Density-matrix bounds for methyldiazene (CH₃NNH) as its C–H3 and C–H4 bonds stretch, (8e, 8o)

The model geometry is Cs, with these bond lengths in Å: N1–N2 1.23; C–N2 1.45; N1–H1 1.03; C–H2 1.10; C–H3, C–H4 1.10. Angles: N1–N2–C 113°, H2–C–N2 113°, H3–C–N2 108°, H1–N1–N2 107°. Dihedrals: H3–C–N2–N1 −122°, N1–N2–C–H2 0°, H1–N1–N2–C 180°. From there C–H3 and C–H4 are set to r = 0.9, 1.1, 1.3, 1.6, 1.9, 2.2 and 2.8 Å, the pieces moving rigidly. At each point H is the Coulomb Hamiltonian of 8 electrons in the 8 natural orbitals of a ¹A′ CASSCF/cc-pVDZ solution, with 8 inner orbitals (8 a′) kept full. This finite model is defined by its integrals in double precision, and its lower bounds say nothing about the continuum.

Orbitals at 1.1 Å (Cs labels; main atomic weights):
1 (a′): σ(C–H); C 2s 36%, H3/H4 1s 29%, H2 1s 17%
2 (a″): σ(C–H3, C–H4); C 2p 55%, H3/H4 1s 42%
3 (a′): σ(C–H2); C 2p 55%, H2 1s 27%
4 (a″): π(N1–N2); N1 2p 51%, N2 2p 46%
5 (a″): π*(N1–N2); N2 2p 50%, N1 2p 48%
6 (a″): σ*(C–H3, C–H4); H3/H4 1s 52%, C 2p 39%
7 (a′): σ*(C–H); H3/H4 1s 38%, C 2p 34%
8 (a′): σ*(C–H2); H2 1s 38%, C 2s 30%

E(r) is H's lowest singlet eigenvalue, in millihartree (mEh) from −149.045 hartree. The correlation energy will mean its depth below the restricted Hartree–Fock solution of H that is reached from Φ, the closed-shell determinant of these orbitals with most weight in that state. How do the lower bounds hold up along this path, and do MP2 or coupled cluster fall below them?

Energy bounds are rounded outwards (lower ones down, upper ones up), and MP2, CCSD and CCSD(T) energies towards E. The bounds' gaps, and the percentages that follow, come from the printed numbers.

⟨H⟩ is linear in the one- and two-electron density matrices (the moments), so its minimum under conditions that every state obeys is a lower bound, here certified in interval arithmetic. The minimizing moments are called the optimum. With annihilators a, occupations n = a†a and their total N, ⟨B†B⟩ ≥ 0 for any linear combination B of monomials aa (D), a†a† (Q) or a†a (G). For aaa (T1) or a†aa (T2), the three-electron terms cancel in ⟨B†B + BB†⟩ ≥ 0. The moments are spin-invariant, and obey the sum rules ⟨X(N − 8)⟩ = ⟨XS_z⟩ = 0 for X = 1 or a†a.

Full CI gives the trial state Ψ (¹A′), which is numerically exact, so the gaps below are the lower bounds' own slack.
r | natural occupations | weight of Φ | correlation energy | E ≤
0.9 Å | 1.99 1.99 1.98 1.90 0.10 0.02 0.01 0.01 | 0.93 | 88.4 | −16.959
1.1 Å | 1.98 1.98 1.98 1.90 0.10 0.02 0.02 0.02 | 0.92 | 98.5 | −98.475
1.3 Å | 1.98 1.97 1.96 1.90 0.10 0.04 0.03 0.02 | 0.91 | 111 | −70.045
1.6 Å | 1.98 1.92 1.92 1.89 0.11 0.09 0.07 0.02 | 0.86 | 136 | 21.212
1.9 Å | 1.98 1.91 1.84 1.81 0.19 0.17 0.09 0.02 | 0.78 | 170 | 104.764
2.2 Å | 1.98 1.90 1.70 1.66 0.35 0.31 0.09 0.02 | 0.66 | 217 | 161.712
2.8 Å | 1.98 1.90 1.31 1.31 0.70 0.68 0.10 0.02 | 0.38 | 321 | 207.486

Lower bounds, with each gap as a share of the correlation energy:
r | DQ | DQG | DQG+T1 | DQG+T1+T2
0.9 Å | −199.5 (206%) | −20.59 (4.1%) | −17.662 (0.80%) | −17.020 (0.069%)
1.1 Å | −317 (222%) | −103.67 (5.3%) | −99.524 (1.1%) | −98.577 (0.10%)
1.3 Å | −327 (231%) | −77.08 (6.3%) | −71.625 (1.4%) | −70.211 (0.15%)
1.6 Å | −303 (238%) | 11.08 (7.5%) | 18.50 (2.0%) | 20.879 (0.24%)
1.9 Å | −424 (311%) | 91.23 (8.0%) | 100.74 (2.4%) | 104.139 (0.37%)
2.2 Å | −496 (303%) | 145.20 (7.6%) | 156.90 (2.2%) | 160.831 (0.41%)
2.8 Å | −593 (249%) | 192.02 (4.8%) | 203.46 (1.3%) | 206.745 (0.23%)
mean seconds | 0.2 | 0.3 | 0.7 | 5.3

Next is the DQG optimum, uncertified. An eigenvalue is the least value of a condition's mean square over B with coefficients of norm 1 (– if above −10⁻⁵).
r | DQG gap | largest difference from Ψ's occupations | T1 eigenvalue | T2 eigenvalue | gap closed by T1
0.9 Å | 3.631 | 0.0017 | −0.0028 | −0.0081 | 81%
1.1 Å | 5.195 | 0.0032 | −0.0041 | −0.0081 | 80%
1.3 Å | 7.035 | 0.0053 | −0.0062 | −0.0095 | 78%
1.6 Å | 10.132 | 0.0095 | −0.011 | −0.017 | 73%
1.9 Å | 13.534 | 0.024 | −0.023 | −0.032 | 70%
2.2 Å | 16.512 | 0.024 | −0.039 | −0.056 | 71%
2.8 Å | 15.466 | 0.061 | −0.068 | −0.11 | 74%

At 1.1 Å, Ψ has the leading weights |22220000⟩ 0.922, |22202000⟩ 0.048, |21120110⟩ 0.0041 (digits are occupations of that point's natural orbitals, in order). The DQG optimum violates T1, for example on orbitals 2 [σ(C–H3, C–H4)], 4 [π(N1–N2)], 5 [π*(N1–N2)] and 6 [σ*(C–H3, C–H4)]. Take B₁ = a₆↑a₄↓a₄↑ and B₂ = a₅↑a₄↑a₂↓ (braces are anticommutators).
rounded mean of | Ψ | DQG
{B₁†, B₁} = n₄↑n₄↓n₆↑ + (1−n₄↑)(1−n₄↓)(1−n₆↑) = 1 − n₄↑ − n₄↓ − n₆↑ + n₄↑n₄↓ + n₄↑n₆↑ + n₄↓n₆↑ | 0.0585 | 0.0529
{B₂†, B₂} = n₂↓n₄↑n₅↑ + (1−n₂↓)(1−n₄↑)(1−n₅↑) | 0.0003 | −0.0002
{B₁†, B₂} = −[n₄↑ + (1−n₄↑)]a†₄↓a†₆↑a₅↑a₂↓ = −a†₄↓a†₆↑a₅↑a₂↓ | −0.0014 | −0.0068
The last column's −0.0002 for B₂ is already impossible, and the cross term makes it worse. For B = B₁ + 5B₂, ⟨B†B + BB†⟩ = 0.0529 − 25×0.0002 − 10×0.0068 = −0.0201, against 0.0520 in Ψ. Alone, this 2×2 block gives E ≥ −103.62, closing 1.0% of the gap.

That optimum also violates T2, for example on orbitals 2 [σ(C–H3, C–H4)], 4 [π(N1–N2)], 5 [π*(N1–N2)] and 6 [σ*(C–H3, C–H4)]. Take B₁ = a†₂↓a₄↓a₄↑ and B₂ = a†₆↑a₅↑a₄↑.
rounded mean of | Ψ | DQG
{B₁†, B₁} = (1−n₂↓)n₄↑n₄↓ + n₂↓(1−n₄↑)(1−n₄↓) = n₂↓ − n₂↓n₄↑ − n₂↓n₄↓ + n₄↑n₄↓ | 0.0592 | 0.0546
{B₂†, B₂} = n₄↑n₅↑(1−n₆↑) + (1−n₄↑)(1−n₅↑)n₆↑ | 0.0004 | 0.0000
{B₁†, B₂} = [n₄↑ + (1−n₄↑)]a†₄↓a†₆↑a₅↑a₂↓ = a†₄↓a†₆↑a₅↑a₂↓ | 0.0014 | 0.0068
In the last column B₂ has a mean square of about zero, which by Cauchy–Schwarz leaves no room for such a cross term. For B = B₁ − 5B₂, ⟨B†B + BB†⟩ = 0.0546 + 25×0.0000 − 10×0.0068 = −0.0134, against 0.0552 in Ψ. Alone, this 2×2 block gives E ≥ −103.64, closing 0.6% of the gap.

At 2.2 Å, where the DQG gap is largest in mEh, Ψ has the leading weights |22220000⟩ 0.659, |22111100⟩ 0.111, |22022000⟩ 0.057. The DQG optimum violates T1, for example on orbitals 3, 4 [σ(C–H3, C–H4)] and 5 [σ*(C–H3, C–H4)]. Take B₁ = a₄↓a₄↑a₃↑ and B₂ = a₅↓a₅↑a₃↑.
rounded mean of | Ψ | DQG
{B₁†, B₁} = n₃↑n₄↑n₄↓ + (1−n₃↑)(1−n₄↑)(1−n₄↓) = 1 − n₃↑ − n₄↑ − n₄↓ + n₃↑n₄↑ + n₃↑n₄↓ + n₄↑n₄↓ | 0.716 | 0.732
{B₂†, B₂} = n₃↑n₅↑n₅↓ + (1−n₃↑)(1−n₅↑)(1−n₅↓) | 0.031 | 0.007
{B₁†, B₂} = [n₃↑ + (1−n₃↑)]a†₄↑a†₄↓a₅↓a₅↑ = a†₄↑a†₄↓a₅↓a₅↑ | −0.142 | −0.152
In the last column the cross term's size exceeds the Cauchy–Schwarz limit √(0.732×0.007) = 0.072. For B = B₁ + 4B₂, ⟨B†B + BB†⟩ = 0.732 + 16×0.007 − 8×0.152 = −0.372, against 0.076 in Ψ. Alone, this 2×2 block gives E ≥ 145.93, closing 4.4% of the gap.

That optimum also violates T2, for example on orbitals 3 [σ(C–H3, C–H4)] and 5, 6 [σ*(C–H3, C–H4)]. Take B₁ = a†₅↓a₆↑a₃↑ and B₂ = a†₆↓a₅↑a₃↑.
rounded mean of | Ψ | DQG
{B₁†, B₁} = n₃↑(1−n₅↓)n₆↑ + (1−n₃↑)n₅↓(1−n₆↑) = n₅↓ − n₃↑n₅↓ + n₃↑n₆↑ − n₅↓n₆↑ | 0.126 | 0.131
{B₂†, B₂} = n₃↑n₅↑(1−n₆↓) + (1−n₃↑)(1−n₅↑)n₆↓ | 0.032 | −0.002
{B₁†, B₂} = −[n₃↑ + (1−n₃↑)]a†₆↑a†₆↓a₅↓a₅↑ = −a†₆↑a†₆↓a₅↓a₅↑ | −0.052 | −0.055
The last column's −0.002 for B₂ is already impossible, and the cross term makes it worse. For B = B₁ + 2B₂, ⟨B†B + BB†⟩ = 0.131 − 4×0.002 − 4×0.055 = −0.097, against 0.046 in Ψ. Alone, this 2×2 block gives E ≥ 145.55, closing 2.1% of the gap.

At 2.8 Å, Ψ has the leading weights |22220000⟩ 0.376, |22111100⟩ 0.201, |22022000⟩ 0.132. The DQG optimum violates T2, for example on orbitals 3, 4 [σ(C–H3, C–H4)] and 5 [σ*(C–H3, C–H4)]. Take B₁ = a†₅↓a₄↑a₃↑ and B₂ = a†₄↓a₅↑a₃↑.
rounded mean of | Ψ | DQG
{B₁†, B₁} = n₃↑n₄↑(1−n₅↓) + (1−n₃↑)(1−n₄↑)n₅↓ = n₅↓ + n₃↑n₄↑ − n₃↑n₅↓ − n₄↑n₅↓ | 0.493 | 0.569
{B₂†, B₂} = n₃↑(1−n₄↓)n₅↑ + (1−n₃↑)n₄↓(1−n₅↑) | 0.012 | 0.009
{B₁†, B₂} = −[n₃↑ + (1−n₃↑)]a†₄↑a†₄↓a₅↓a₅↑ = −a†₄↑a†₄↓a₅↓a₅↑ | 0.069 | 0.162
In the last column the cross term's size exceeds the Cauchy–Schwarz limit √(0.569×0.009) = 0.072. For B = B₁ − 3B₂, ⟨B†B + BB†⟩ = 0.569 + 9×0.009 − 6×0.162 = −0.322, against 0.187 in Ψ. Alone, this 2×2 block, the better of two tried, gives E ≥ 192.44, closing 2.7% of the gap.

MP2, CCSD (iterated from the CISD amplitudes) and CCSD(T) are floating-point values for the same H, on the restricted Hartree–Fock solution that Φ relaxes to. A ? means that the printed bounds do not decide. Unmarked values lie above E.
r | HOMO–LUMO gap (hartree) | MP2 | CCSD | CCSD(T)
0.9 Å | 0.70 | 12.7 | −16.816 | −16.894
1.1 Å | 0.68 | −65.2 | −98.22 | −98.373
1.3 Å | 0.65 | −31.6 | −69.60 | −69.871
1.6 Å | 0.58 | 71.2 | 22.22 | 21.57
1.9 Å | 0.48 | 172.4 | 106.8 | 105.31
2.2 Å | 0.36 | 253.6 | 165.6 | 161.02 ?
2.8 Å | 0.19 | 359.2 | 231.5 | 210.9
None of the values shown falls below a lower bound.

One point's lower bound and another's upper bound enclose E(2.8 Å) − E(1.1 Å), which the trial energies put at 305.961.
conditions | at least | at most | width over that
DQG | 192.02 − (−98.475) = 290.495 | 207.486 − (−103.67) = 311.156 | 6.8%
DQG+T1 | 203.46 − (−98.475) = 301.935 | 207.486 − (−99.524) = 307.01 | 1.7%
DQG+T1+T2 | 206.745 − (−98.475) = 305.22 | 207.486 − (−98.577) = 306.063 | 0.28%
DQG proves that 1.1 Å is the lowest of these points in this orbital space, whereas DQ cannot rule out 0.9 Å, 1.3 Å, 1.6 Å, 1.9 Å, 2.2 Å or 2.8 Å.